The order of the low levels of He₃⁴⁺ beside a charge −1 (centred triangle, R = 1.25 bohr)

Two electrons move in the continuum around fixed point charges: He(1), He(2) and He(3) form an equilateral triangle, at a distance R from X at its centre, where R = 1.25. In atomic units Ĥ = h₁ + h₂ + 1/r₁₂, with h = −∇²/2 + 1/r_X − 2/r_He(1) − 2/r_He(2) − 2/r_He(3). Energies omit the Coulomb energy among the centres, −3·2/1.25 + 3·4/2.165 ≈ 0.743. The point group is D3h, with X at (0, 0, 0), He(1) at (1.25, 0, 0), He(2) at (−0.63, 1.08, 0) and He(3) at (−0.63, −1.08, 0). Levels are numbered 1¹A₁′, 2¹A₁′, … in each sector. How much of their order can be proved?

Bounds are rounded outwards (lower ones down, upper ones up). Gaps come from the printed numbers.

The states of h below −0.63 are counted by the eigenvalues above 1 of its Birman–Schwinger kernel. Expanding that in 2024 Sturmians, with a bound on the rest, shows that eigenvalue number 29 is at most 0.956, so there are only 28: 6×a₁′ + 6×e′ + 3×a₂″ + 3×e″ + a₂′. Gaussian orbitals |i⟩ approximate those, and a₂″ + 2×a₁′ + a₂′ + 2×e′ + e″ more allow for correlation. Bounds on their residuals prove h ≥ Σ eᵢ|i⟩⟨i| − 0.63(1 − P), where P projects on all 38. These are the main ones used below, with their radius about the centre of |charge|, their mean inverse distance from each kind of centre (which shows where they sit) and their e:

orbital | √⟨r²⟩ | ⟨1/r_X⟩ | ⟨1/r_He(1)⟩ | e
1a₁′ | 1.43 | 0.85 | 0.95 | −3.2647
1e′ | 1.54 | 0.74 | 1.00 | −2.9283
1a₂″ | 2.08 | 0.59 | 0.51 | −1.6753
2e′ | 2.34 | 0.51 | 0.52 | −1.4621
2a₁′ | 3.0 | 0.45 | 0.43 | −1.3637
3a₁′ | 2.3 | 0.58 | 0.53 | −1.2705
1e″ | 2.7 | 0.44 | 0.43 | −1.2027
3e′ | 3.3 | 0.38 | 0.40 | −1.1565

Without repulsion a configuration has its bare energy, the sum of its e. A state with an electron outside P is only known to lie above −3.2647 − 0.63 = −3.8947, a ceiling on every bound from these orbitals. Bazley's projection restores part of the repulsion: by Cauchy–Schwarz, 1/r₁₂ is at least the operator that is (Q r₁₂ Q)⁻¹ on a set Q of configurations and 0 elsewhere, so that replacement lowers every level. Here Q holds all 1444 products, and the true Ĥ in the same space gives upper bounds (20 s). Each gap is relative to the level's distance below the one-electron ion at −3.264.

level | leading configuration (uncertified) | its bare energy | lower | upper | gap
1¹A₁′ | (1a₁′)² 89% | −3.2647 − 3.2647 = −6.5294 | −5.950 | −5.937 | 0.49%
1³E′ | 1a₁′ 1e′ over 99% | −3.2647 − 2.9283 = −6.1930 | −5.745 | −5.739 | 0.24%
1¹E′ | 1a₁′ 1e′ 56% | −3.2647 − 2.9283 = −6.1930 | −5.566 | −5.554 | 0.52%
1³A₂′ | (1e′)² over 99% | −2.9283 − 2.9283 = −5.8566 | −5.416 | −5.409 | 0.33%
2¹E′ | (1e′)² 53% | −2.9283 − 2.9283 = −5.8566 | −5.013 | −4.919 | 5.7%
2¹A₁′ | (1e′)² 83% | −2.9283 − 2.9283 = −5.8566 | −4.943 | −4.853 | 5.7%
1³A₂″ | 1a₁′ 1a₂″ 97% | −3.2647 − 1.6753 = −4.9400 | −4.507 | −4.497 | 0.81%
1¹A₂″ | 1a₁′ 1a₂″ 94% | −3.2647 − 1.6753 = −4.9400 | −4.459 | −4.443 | 1.4%
2³E′ | 1a₁′ 2e′ 92% | −3.2647 − 1.4621 = −4.7268 | −4.318 | −4.307 | 1.1%
1³A₁′ | 1a₁′ 2a₁′ 94% | −3.2647 − 1.3637 = −4.6284 | −4.289 | −4.284 | 0.49%
3¹E′ | 1a₁′ 2e′ 83% | −3.2647 − 1.4621 = −4.7268 | −4.288 | −4.265 | 2.3%
3¹A₁′ | 1a₁′ 2a₁′ 89% | −3.2647 − 1.3637 = −4.6284 | −4.265 | −4.254 | 1.1%
1¹E″ | 1e′ 1a₂″ 68% | −2.9283 − 1.6753 = −4.6036 | −4.198 | −4.191 | 0.76%
1³E″ | 1e′ 1a₂″ 79% | −2.9283 − 1.6753 = −4.6036 | −4.186 | −4.176 | 1.1%
2³A₁′ | 1a₁′ 3a₁′ 88% | −3.2647 − 1.2705 = −4.5352 | −4.131 | −4.112 | 2.2%
4¹A₁′ | 1a₁′ 3a₁′ 77% | −3.2647 − 1.2705 = −4.5352 | −4.109 | −4.080 | 3.6%
3³E′ | 1a₁′ 3e′ 90% | −3.2647 − 1.1565 = −4.4212 | −4.108 | −4.101 | 0.84%
4¹E′ | 1a₁′ 3e′ 82% | −3.2647 − 1.1565 = −4.4212 | −4.106 | −4.098 | 0.96%
2³E″ | 1a₁′ 1e″ 76% | −3.2647 − 1.2027 = −4.4674 | −4.079 | −4.065 | 1.7%
2¹E″ | 1a₁′ 1e″ 61% | −3.2647 − 1.2027 = −4.4674 | −4.047 | −4.026 | 2.8%
3³A₁′ | 1e′ 2e′ 86% | −2.9283 − 1.4621 = −4.3904 | −4.045 | −4.038 | 0.90%
5¹A₁′ | 1e′ 2e′ 63% | −2.9283 − 1.4621 = −4.3904 | −3.991 | −3.972 | 2.7%

The same calculation puts every other level at −3.970 or above, so exactly 6·1 + 6·2 + 5·3 + 5·6 = 63 states lie lower, counting each level's spin and spatial degeneracy. The proved order is 1¹A₁′ < 1³E′ < 1¹E′ < 1³A₂′ < {2¹E′, 2¹A₁′} < 1³A₂″ < 1¹A₂″ < 2³E′ < {1³A₁′, 3¹E′, 3¹A₁′} < 1¹E″ < 1³E″ < 2³A₁′ < {4¹A₁′, 3³E′, 4¹E′} < 2³E″ < {2¹E″, 3³A₁′} < 5¹A₁′, with chains of overlapping enclosures in braces. Within braces, 1³A₁′ lies below 3¹A₁′. Repulsion puts 4¹E′ below 2¹E″, although 1a₁′ 3e′ starts 0.0462 above 1a₁′ 1e″.

Separate Temple–Lehmann bounds with correlated Gaussians narrow 1¹A₁′ to [−5.93896273, −5.93895557], 1³E′ to [−5.7402544, −5.7401628], 1¹E′ to [−5.5557178, −5.5556700] and 2¹E′ to [−4.93262, −4.93230].

Where one configuration makes up at least half of both a triplet and a singlet of the same symmetry, the best of these enclosures test Hund's rule. The means are those of the pure configuration in each spin:

configuration | levels | ⟨r₁₂⟩ | ⟨1/r₁₂⟩ | singlet − triplet | lower level
1a₁′ 1e′ | 1³E′, 1¹E′ | 2.36, 1.48 | 0.460, 0.992 | [0.1844450, 0.1845844] | triplet
1a₁′ 1a₂″ | 1³A₂″, 1¹A₂″ | 2.47, 2.25 | 0.468, 0.555 | [0.038, 0.064] | triplet
1a₁′ 2e′ | 2³E′, 3¹E′ | 2.58, 2.50 | 0.457, 0.531 | [0.019, 0.053] | triplet
1a₁′ 2a₁′ | 1³A₁′, 3¹A₁′ | 3.11, 3.06 | 0.373, 0.429 | [0.019, 0.035] | triplet
1e′ 1a₂″ | 1³E″, 1¹E″ | 2.44, 2.41 | 0.475, 0.512 | [−0.022, −0.005] | singlet
1a₁′ 3a₁′ | 2³A₁′, 4¹A₁′ | 2.55, 2.50 | 0.463, 0.532 | [0.003, 0.051] | triplet
1a₁′ 3e′ | 3³E′, 4¹E′ | 3.38, 3.37 | 0.353, 0.390 | [−0.005, 0.010] | undecided
1a₁′ 1e″ | 2³E″, 2¹E″ | 2.86, 2.84 | 0.409, 0.441 | [0.018, 0.053] | triplet
1e′ 2e′ | 3³A₁′, 5¹A₁′ | 3.09, 2.86 | 0.364, 0.461 | [0.047, 0.073] | triplet